The Lipkin–Meshkov–Glick model with 14 fermions: bounds from sums of squares

14 fermions occupy two 14-fold levels a distance 15 apart, in the multiplet of largest quasi-spin. They have the pair-scattering term −(S₊² + S₋²)/2 and an exchange term −(S_x² + S_y²). On the 15 states of S = 7, with [S_x, S_y] = iS_z,
H = −2 S_x² + 15 S_z.
Bound the lowest eigenvalue E.

Bounds are rounded outwards (lower ones down, upper ones up). Gaps and percentages come from the printed numbers, unless stated otherwise.

A coherent state along the unit vector n has ⟨S_x²⟩ = 45.5 n_x² + 3.5, so ⟨H⟩ = −91 n_x² + 105 n_z − 7. At n = (√0.6636, 0, −0.58), E ≤ −128.287. At the unrounded minimum the curvatures of ⟨H⟩/S are 17.346 and 26.000, so harmonic fluctuations would lower its −128.2885 by (√26.000 − √17.346)²/4, to −128.5067 (uncertified). With m the projection on the unrounded best n, the states m = 6 and 5 lie 21.7 and 41.3 above m = 7, and |⟨7|H|5⟩| ≈ 3.18. Mixing m ≥ 5 gives E ≤ −128.5371, m ≥ 3 gives E ≤ −128.5663 and m ≥ −1 gives E ≤ −128.5741.

Berezin–Lieb. H is an integral over coherent-state projectors, which resolve the identity, of a function found by S_x → 8 n_x and S_x² → 8·8.5 n_x² − 4. So E is at least that function's minimum on the sphere. The function is −136 n_x² + 120 n_z + 8. Adding 136 (n² − 1) and completing squares, E ≥ 8 − 136 − 60²/136 ≥ −154.471.

Real squares. Adding 2 times the Casimir S_x² + S_y² + S_z² = 56 gives H + 112 = 2 S_y² + 2 S_z² + 15 S_z. Completing each square, E ≥ −112 − 7.5²/2 ≥ −140.125. Equality would need the sharp values S_y = 0 and S_z = −3.75, against ΔS_x ΔS_y ≥ |⟨S_z⟩|/2 = 1.875.

Complex squares are positive too, and bring in the commutators:
A = 0.005 S_x − 0.1 iS_y, A†A = 0.000025 S_x² + 0.01 S_y² + 0.0005 S_z,
B = 2.005 S_z + 7.45, B†B = 4.020025 S_z² + 29.8745 S_z + 55.5025.
With 2.005 times the Casimir,
H + 112.28 = 0.005 S_x² + 2.005 S_y² + 2.005 S_z² + 15 S_z = A†A/0.005 + B†B/2.005 + r S_y² − 7.45²/2.005,
where r = 2.005 − 0.1²/0.005 ≈ 0.0050 > 0. So E ≥ −112.28 − 7.45²/2.005 ≥ −139.963.

Diagonalization gives E ≤ −128.684112, which is about 0.396 below the best coherent state's −128.2885. Gaps are shares of that 0.396. The ground state's unrounded moments give ⟨A†A/0.005⟩ ≈ 4.6, ⟨B†B/2.005⟩ ≈ 6.7 and ⟨r S_y²⟩ ≈ 0.012. The harmonic estimate is too high by 45%. The best sums of squares of polynomials of degree d in the spin give these bounds, beside the (uncertified) moments of their dual solutions. Each row has its own certificate, which isn't printed, so d = 1 can beat the rounded squares above.
d | operators | E ≥ | gap | ⟨S_x²⟩ | ⟨S_y²⟩ | ⟨S_z²⟩ | ⟨S_z⟩ | time
1 | 4 | −139.958769 | 2847% | 42.08 | 0.08 | 13.84 | −3.72 | 30 ms
2 | 9 | −128.882012 | 50% | 32.70 | 2.19 | 21.11 | −4.23 | 80 ms
3 | 16 | −128.694842 | 2.7% | 32.80 | 2.43 | 20.78 | −4.21 | 0.2 s
4 | 25 | −128.684121 | 0.0023% | 32.78 | 2.43 | 20.79 | −4.21 | 0.5 s
exact | – | −128.684113 | – | 32.78 | 2.43 | 20.79 | −4.21 | –

For other spins, with the linear terms multiplied by S/7, the energy, that scale and each method's gap are below. The row S = 7 uses the figures above, and the others unrounded ones.
S | E ≤ | scale | Berezin–Lieb | real squares | d = 1 | d = 2
7/2 | −33.406 | 0.703 | 1909% | 729% | 709% | 2.6%
7 | −128.684 | 0.396 | 6512% | 2889% | 2847% | 50%
14 | −509.097 | 0.430 | 11564% | 5437% | 5395% | 52%
28 | −2026.941 | 0.760 | 12828% | 6196% | 6170% | 25%